Stability against breakup of charges (−1, −1, +2, +1, −1) of masses (5, 5, 3, 3, 1)

Five point charges move in continuous three-dimensional space, with H = Σ pᵢ²/2mᵢ + Σᵢ<ⱼ qᵢqⱼ/rᵢⱼ and ħ = 1. Particles 1 to 5 have charges −1, −1, +2, +1, −1 and masses 5, 5, 3, 3, 1. E is the bottom of the spectrum, at zero total momentum, with identical particles symmetric in space. Labels such as 13 name groups of particles. Is there a bound state, and by how much?

All bounds are rounded outwards (lower ones down, upper ones up). Percentages come from the printed numbers and, except the first trial function's, are rounded down.

By the HVZ theorem the continuum starts at the lowest breakup into two fragments. A trial energy proves binding only against lower bounds on those. A fragment with no attraction counts as 0, and a pair with attraction −g/r and ν = 1/mᵢ + 1/mⱼ has −g²/(2ν). Triples are bounded below by a verified local energy (Barta) or by their pairs, and quadruples by a splitting into triples. Upper bounds come from Gaussians or from their own breakups. Rounded outwards:
13, 23: g = 2, ν = 8/15, energy −3.75
14, 24: g = 1, ν = 8/15, energy −0.9375
35: g = 2, ν = 4/3, energy −1.5
45: g = 1, ν = 4/3, energy −0.375
123: [−5.629600, −5.620367], at least 49% below its pair 13
124: [−0.996170, −0.988749], at least 5.4% below its pair 14
134, 234: [−3.755400, −3.750000], not shown to be below its pair 13
135, 235: [−4.229080, −4.219254], at least 12% below its pair 13
145, 245: [−0.939010, −0.937500], not shown to be below its pair 14
345: [−1.502320, −1.500000], not shown to be below its pair 35
1234: [−5.806181, −5.620367]
1235: [−5.691821, −5.620367]
1245: [−1.130946, −0.988749]
1345, 2345: [−4.306296, −4.221198]

The breakups, up to symmetry, are:
fragments | their charges | energy
123 + 45 | 0, 0 | [−6.004600, −5.995367]
1235 + 4 | −1, +1 | [−5.691821, −5.620367]
1234 + 5 | +1, −1 | [−5.806181, −5.620367]
135 + 24 | 0, 0 | [−5.166580, −5.156754]
145 + 23 | −1, +1 | [−4.689010, −4.687500]
1345 + 2 | +1, −1 | [−4.306296, −4.221198]
134 + 25 | +2, −2 | [−3.755400, −3.750000]
124 + 35 | −1, +1 | [−2.496170, −2.488749]
345 + 12 | +2, −2 | [−1.502320, −1.500000]
1245 + 3 | −2, +2 | [−1.130946, −0.988749]
125 + 34 | −3, +3 | 0
The lowest is 123 + 45.

A first trial function is exp(−Σ aᵢⱼrᵢⱼ²), with a₁₃ = a₂₃ = 2.7, a₁₄ = a₂₄ = 0.0067, a₃₅ = 0.0043, a₄₅ = 0.16 and the rest zero. Its kinetic energy is (3/2)Σaν ≈ (3/2)(2 × 2.7 × 8/15 + 2 × 0.0067 × 8/15 + 0.0043 × 4/3 + 0.16 × 4/3) ≈ 4.66. Each ⟨1/r⟩ is √(8/(πΩ)), where Ω is the pair's resistance in a network of conductances aᵢⱼ: Ω₁₂ = 0.7389, Ω₁₃ = Ω₂₃ = 0.3698, Ω₁₄ = Ω₂₄ = 57.05, Ω₁₅ = Ω₂₅ = 60.20, Ω₃₄ = 56.97, Ω₃₅ = 60.11, Ω₄₅ = 6.125. The potential energy is 1.856 − 4 × 2.624 − 2 × 0.2113 + 2 × 0.2057 + 2 × 0.2114 − 2 × 0.2058 − 0.6448 ≈ −9.28. The total, about −4.62, is 23% short of −6.004600.

Sums of such Gaussians, symmetrized and with every aᵢⱼ locally optimized as a random search adds terms, under a growing cap on their widths, give in ball arithmetic the upper bounds U. Margins are relative, and rounded down.
Gaussians | U | margin below −6.004600 | below −5.995367 (no proof) | seconds
1 | −5.2824 | −12.1% | −11.9% | 0.1
4 | −5.8968 | −1.80% | −1.65% | 0.6
12 | −5.9820 | −0.377% | −0.223% | 1.5
35 | −5.994471 | −0.169% | −0.0150% | 3.3
100 | −5.995312 | −0.155% | −9.18×10⁻⁴% | 8.2
300 | −5.995354 | −0.154% | −2.17×10⁻⁴% | 35

The best U stays 1.3×10⁻⁵ above the fragments' upper bound, with ⟨r₁₅⟩ = 140 in the last trial state. So no binding is found, though these bounds don't exclude it. A separate splitting of H into triples gives E ≥ −6.748, so the binding energy is at most 0.753.